Proving the ground-state spin of a seven-site cluster with eight bonds as the repulsion varies

The seven sites have one orbital each, and the eight bonds are 1–2–3, 5–6, 1–3, 1–4, 2–4, 2–5 and 2–7. The Hamiltonian is H = −t Σ hᵢⱼ + U Σ nᵢ↑nᵢ↓, where hᵢⱼ = Σσ (c†ᵢσ cⱼσ + h.c.) hops along a bond. Here t = 1, so energies are in units of t.

E(S) is the finite model's lowest energy with six electrons and total spin S. Which spin is lowest at each point of 0.25 ≤ U ≤ 1.5?

Lower bounds are rounded down, intervals where the spin is proved are rounded inwards, and those that contain a crossing outwards. Percentages come from the printed intervals.

The one-electron levels are −2.832, −1.062, −0.309, 0, 0.757, 1.371 and 2.075, so six free electrons close a shell below a gap of 0.309. Values on a grid prove nothing in between, but each E is a minimum of functions linear in U, and so is concave. It therefore lies above the chord through any two lower bounds, between their points, and below the straight line ⟨H(U)⟩ of any one trial state, whose slope is that state's number of doubly occupied sites. The lower bounds below come from verified Cholesky factorizations (the numbers of multiplets are 490 for S = 0 and 588 for S = 1; 1 s in all), and the lines from the lowest state at each point, rounded upwards.

U | E(0) ≥ | line above E(0) | E(1) ≥ | line above E(1) | other spins ≥
0.25 | −8.0431 | −8.3963 + 1.4133U | −7.8443 | −8.0897 + 0.9819U | −6.1310
0.73 | −7.3978 | −8.3288 + 1.2756U | −7.3970 | −8.0411 + 0.8825U | −5.8667
0.8 | −7.3092 | −8.3136 + 1.2557U | −7.3358 | −8.0303 + 0.8684U | −5.8300
1 | −7.1298 | −7.9768 + 0.8472U | −7.1661 | −7.9948 + 0.8289U | −5.7278
1.5 | −6.7325 | −7.8484 + 0.744U | −6.7754 | −7.8782 + 0.7353U | −5.4890

The lines above E(1) from U = 1 and 1.5 meet at U ≈ 1.24573, at a height of −6.9622. The nearest rival chord, under E(0), is at −6.9345 there and clears both ends too, so S = 1 on that whole interval. Between U = 0.8 and 0.73, the chord under E(0) minus the line −8.0303 + 0.8684U above E(1) goes from 0.02638 to −0.001432, which gives S = 1 from 0.8 down to 0.734. The points were chosen one at a time, each near the middle of a long stretch that was still open. Using every interval's chords and the lines from its two ends, they decide this much:

point added | proved | share of the range left open
0.25 and 1.5 | S = 0 on (0.25, 0.6); S = 1 on (1.37, 1.5) | 62%
1 | S = 0 on (0.25, 0.64); S = 1 on (0.91, 1.5) | 22%
0.8 | S = 0 on (0.25, 0.719); S = 1 on (0.744, 1.5) | 2.0%
0.73 | S = 0 on (0.25, 0.7315); S = 1 on (0.7325, 1.5) | 0.080%

The singlet and the triplet cross somewhere in 0.7315 ≤ U ≤ 0.7325. At U = 0.73 their lines' slopes are 1.2756 and 0.8825, so raising U favours the triplet.